Is Seidl's plan optimal for three particles with a Gaussian repulsion?

On a continuous line, the unit cells from x = 0 to 12 have constant densities ρ = A 0.3, B 0.4, C 0.2, D 0.2, E 0.4, F 0.2, G 0.4, H 0.4, J 0.1, K 0.1, L 0.2, M 0.1. Pairs at distance d repel with w = exp(−d²/72.25). V is the least mean repulsion of any plan, a joint distribution of the 3 positions with density ρ.

Bounds on V are rounded outwards (lower ones down, upper ones up), and percentages come from the printed numbers. Numbers after “at least” are rounded down, and those after “within” up, as is the constant κ.

With ∫xρ = 15.5 and ∫x²ρ = 110.000, the mean d² of a pair is at most (110.000 − 240.25/3) ≈ 29.92, which would need a fixed centre of mass. As w is falling and convex in d², V ≥ 1.982.

The running totals of ρ are 0.3, 0.7, 0.9, 1.1, 1.5, 1.7, 2.1, 2.5, 2.6, 2.7, 2.9, 3. Seidl's plan puts particles where they reach t, t + 1 and t + 2, for t uniform in (0, 1), moving linearly through
t | positions | repulsion, at the unrounded positions
0 | 0, 3.5, 6.75 | 2.240
0.1 | 0.33, 4, 7 | 2.254
0.3 | 1, 4.5, 7.5 | 2.284
0.5 | 1.5, 5, 8 | 2.284
0.6 | 1.75, 5.5, 9 | 2.150
0.7 | 2, 6, 10 | 2.015
0.9 | 3, 6.5, 11 | 2.012
1 | 3.5, 6.75, 12 | 1.915
Integrating over t gives V ≤ 2.1645067. The plan would be optimal if w were convex in d, but w is concave below d ≈ 6.01. The tangent at d = 9.53 stays under w down to 0, and using it on that stretch makes w convex and gives V ≥ 1.9241010. The two differ because neighbours come within 3.00.

A plan on cell centres becomes a continuous one, with the same distances, when all particles slide together across their cells. This one gives V ≤ 2.1080:
probability | cells | d | repulsion, rounded
0.1 | AGG | 6, 6, 0 | 0.6076 + 0.6076 + 1.0000 = 2.2152
0.2 | AGH | 6, 7, 1 | 0.6076 + 0.5075 + 0.9863 = 2.1014
0.1 | BEJ | 3, 7, 4 | 0.8829 + 0.5075 + 0.8014 = 2.1918
0.1 | BEK | 3, 8, 5 | 0.8829 + 0.4124 + 0.7075 = 2.0028
0.2 | BFH | 4, 6, 2 | 0.8014 + 0.6076 + 0.9461 = 2.3551
0.2 | CEL | 2, 8, 6 | 0.9461 + 0.4124 + 0.6076 = 1.9661
0.1 | DDM | 0, 8, 8 | 1.0000 + 0.4124 + 0.4124 = 1.8248

For a lower bound, take any plan and round each coordinate up or down at random, independently and without bias, to a mesh of spacing h. That adds a variance of h²/6 on average, so if w″ ≤ κ the repulsion rises by at most κh²/6 for each pair, or κh²/2 in all. Here w″ peaks at d² = 108.375, and κ = 0.0124 suffices. Whatever the plan, each cell's weight goes equally to its ends, giving node occupations m. So for any potential u on the nodes, the rounded plan costs at least the mesh bound, Σmu + min(repulsion − Σu), minimized over all their configurations. For h = 1, with an optimal u rounded:
x = 0, 1, 2, 3, 4, 5, 6, 7, 8, 9, 10, 11, 12: m = 0.15, 0.35, 0.3, 0.2, 0.3, 0.3, 0.3, 0.4, 0.25, 0.1, 0.15, 0.15, 0.05; u = 0.3508, 0.5508, 0.7323, 0.8676, 0.9678, 1.0045, 0.9739, 0.8876, 0.7474, 0.5658, 0.3768, 0.1816, 0
Rounded down, Σmu is 2.2047 and the minimum is −0.11097, with particles at 1, 6 and 7.

Finer meshes, with upper bounds from sliding plans across cells of side h (the best of which stands for V in gap/V), give
h | nodes | mesh bound | κh²/2, rounded up | V ≥ | V ≤ | gap/V | time
1 | 13 | 2.0937 | 0.0062 | 2.0875 | 2.1080 | 0.98% | 0.01 s
1/2 | 25 | 2.0981 | 0.0016 | 2.0965 | 2.1018 | 0.25% | 0.01 s
1/4 | 49 | 2.09962 | 0.00039 | 2.09923 | 2.10055 | 0.063% | 0.03 s
1/8 | 97 | 2.10001 | 0.00010 | 2.09991 | 2.10025 | 0.016% | 0.1 s
1/16 | 193 | 2.100108 | 0.000025 | 2.100083 | 2.100166 | 0.0040% | 0.7 s
1/32 | 385 | 2.1001324 | 0.0000061 | 2.1001263 | 2.1001467 | 0.00097% | 5 s

In the finest mesh plan, particles come as close as 0.031, and the centre of mass has variance 0.28, against 1.3 in Seidl's. A particle's mean distance to its nearest neighbour, by its cell, is (uncertified)
cell | A | B | C | D | E | F | G | H | J | K | L | M
Seidl's plan | 3.58 | 3.62 | 3.75 | 3.25 | 3.00 | 3.50 | 3.50 | 3.00 | 3.25 | 3.75 | 4.25 | 4.88
mesh plan | 5.88 | 3.62 | 1.75 | 0.52 | 2.35 | 2.25 | 0.62 | 1.62 | 3.62 | 4.88 | 6.25 | 7.74

The best of these bounds are 2.1001263 ≤ V ≤ 2.1001467, so Seidl's plan is too high by at least 3.0%. Changing the range in w = exp(−d²/s), and taking the better of the mesh h = 1/16 and the bounds from Seidl's plan:
s | V ≥ | V ≤ | Seidl's plan | which is
6.25 | 0.2847 | 0.2848 | 0.2848 | optimal, as the tangent at d = 2.81 leaves w unchanged at all its distances
25 | 1.3129 | 1.3132 | 1.3344 | too high by at least 1.6%
182.25 | 2.5752 | 2.5753 | 2.6160 | too high by at least 1.5%
650.25 | 2.8681 | 2.8682 | 2.8839 | too high by at least 0.54%